Sums of squares for a spin-½ chain with XIZ, ZIX, XXZ, ZXX and YY terms

Each site n ∈ ℤ has a spin ½, with Pauli matrices Xₙ, Yₙ, Zₙ, and

H = Σₙ [−XₙZₙ₊₂ − ZₙXₙ₊₂ + 2 (XₙXₙ₊₁Zₙ₊₂ + ZₙXₙ₊₁Xₙ₊₂) + 0.5 YₙYₙ₊₁].

Bound the ground-state energy per site, e, by writing H as a constant plus squares.

Bounds are rounded outwards (lower ones down, upper ones up). Gaps come from the printed numbers.

Term by term, e ≥ −6.5. Anticommuting terms do better, with a term shared among its translates where that helps: (−0.5X₁Z₃ + 0.5Y₂Y₃ − 0.5X₃Z₅)² = 0.75, ((2/3)X₁X₂Z₃ + (2/3)X₂X₃Z₄ + (2/3)X₃X₄Z₅)² = 4/3 and (Z₁X₂X₃ + Z₂X₃X₄ − Z₃X₅)² = 3, so e ≥ −√0.75 − √(4/3) − √3 ≥ −3.753.

A square A†A has a nonnegative mean, and a Pauli string's lies in [−1, 1]. Write ≃ for equality once summed over translates.
A = 7 + Y₃Y₄ − 4Z₃X₅ + 4Z₁X₂X₃ + 3Z₂X₃X₄ + Z₃X₄X₅ has A†A = 92 − 8X₄ + 14Y₃Y₄ − 56Z₃X₅ + 56Z₁X₂X₃ + 42Z₂X₃X₄ − 6Z₂Z₃Z₄ + 2X₃Z₄X₅ + 14Z₃X₄X₅ ≃ 92 − 8X₁ + 14Y₁Y₂ − 56Z₁X₃ + 2X₁Z₂X₃ + 112Z₁X₂X₃ − 6Z₁Z₂Z₃.
B = 7 − 3X₁Z₃ + 2X₁X₂Z₃ + 4X₂X₃Z₄ + 4X₃X₄Z₅ has B†B = 94 − 12X₂ − 42X₁Z₃ + 28X₁X₂Z₃ + 56X₂X₃Z₄ + 56X₃X₄Z₅ ≃ 94 − 12X₁ − 42X₁Z₃ + 140X₁X₂Z₃.
C = 10 + 7X₃ + 3iY₁Z₂ + 5Y₃Y₄ − 7X₁Z₃ + X₁X₂Z₃ − X₂X₃Z₄ has C†C = 234 − 14X₂ + 140X₃ + 100Y₃Y₄ − 140X₁Z₃ − 14X₂Z₄ + 20X₁X₂Z₃ + 42Z₁Z₂Z₃ − 20X₂X₃Z₄ − 10X₂Z₃X₄ − 6Y₁Y₂X₃Z₄ ≃ 234 + 126X₁ + 100Y₁Y₂ − 154X₁Z₃ − 10X₁Z₂X₃ + 42Z₁Z₂Z₃ − 6Y₁Y₂X₃Z₄.
The summand of H is then ≃ 0.0179 A†A + 0.0143 B†B + 0.00249 C†C − 3.57366 + 0.00106 X₁ + 0.0004 Y₁Y₂ − 0.01594 X₁Z₃ + 0.0024 Z₁X₃ − 0.002 X₁X₂Z₃ − 0.0109 X₁Z₂X₃ − 0.0048 Z₁X₂X₃ + 0.00282 Z₁Z₂Z₃ + 0.01494 Y₁Y₂X₃Z₄, so e ≥ −3.62892, after subtracting the sizes of the leftover strings.

Matrix-product states of bond dimension χ give e ≤ −2.762 (χ = 2), −3.060 (χ = 4) and −3.070 (χ = 8 to 32). From its unrounded means, the best has ⟨A†A⟩ = 12, ⟨B†B⟩ = 11.56 and ⟨C†C⟩ = 51. With their weights these contribute 0.215 + 0.165 + 0.127 = 0.507 to its excess of about 0.559 over −3.62892, and the leftover strings the rest. The best product state found has −2.500, which puts the correlation energy at about 0.570. Gaps to −3.070 below are fractions of that.

A semidefinite program finds the best squares built from all strings, of limited length, in a window of sites, with leftover terms of H bounded by their size:

most factors | most sites spanned | window | strings | e ≥ | gap | time
1 | 1 | 4 | 13 | −6.5 | 602% | 0.02 s
1 | 1 | 12 | 37 | −6.5 | 602% | 0.03 s
2 | 2 | 4 | 40 | −3.844 | 136% | 0.04 s
2 | 2 | 10 | 112 | −3.781 | 125% | 0.4 s
2 | 3 | 6 | 100 | −3.321 | 44% | 0.2 s
3 | 3 | 4 | 112 | −3.825 | 132% | 0.2 s
3 | 3 | 6 | 208 | −3.159 | 16% | 3 s
2 | 3 | 10 | 184 | −3.273 | 36% | 2 s

So −3.159 ≤ e ≤ −3.070. The lower bound comes from the row (3, 3, 6), by a separate certificate that is not printed. The row (2, 3, 6) falls from −3.321 to −3.497 when the squares may not use Xₙ anywhere, −3.377 without Zₙ, −3.376 without ZₙXₙ₊₁, −3.376 without XₙZₙ₊₁, −3.375 without XₙXₙ₊₁, −3.358 without ZₙXₙ₊₂, −3.355 without XₙYₙ₊₂ and −3.355 without YₙXₙ₊₂. Other strings, which it uses no more than these, were not tested.

uncertified mean | best row's optimum | trial state
XₙZₙ₊₂ | 0.520 | 0.546
ZₙXₙ₊₂ | 0.520 | 0.546
XₙXₙ₊₁Zₙ₊₂ | −0.506 | −0.476
ZₙXₙ₊₁Xₙ₊₂ | −0.506 | −0.476
YₙYₙ₊₁ | −0.192 | −0.147
Xₙ | −0.536 | −0.597
XₙZₙ₊₁Xₙ₊₂ | −0.031 | −0.099
ZₙZₙ₊₁Zₙ₊₂ | −0.256 | −0.233
YₙYₙ₊₁Xₙ₊₂Zₙ₊₃ | 0.067 | 0.051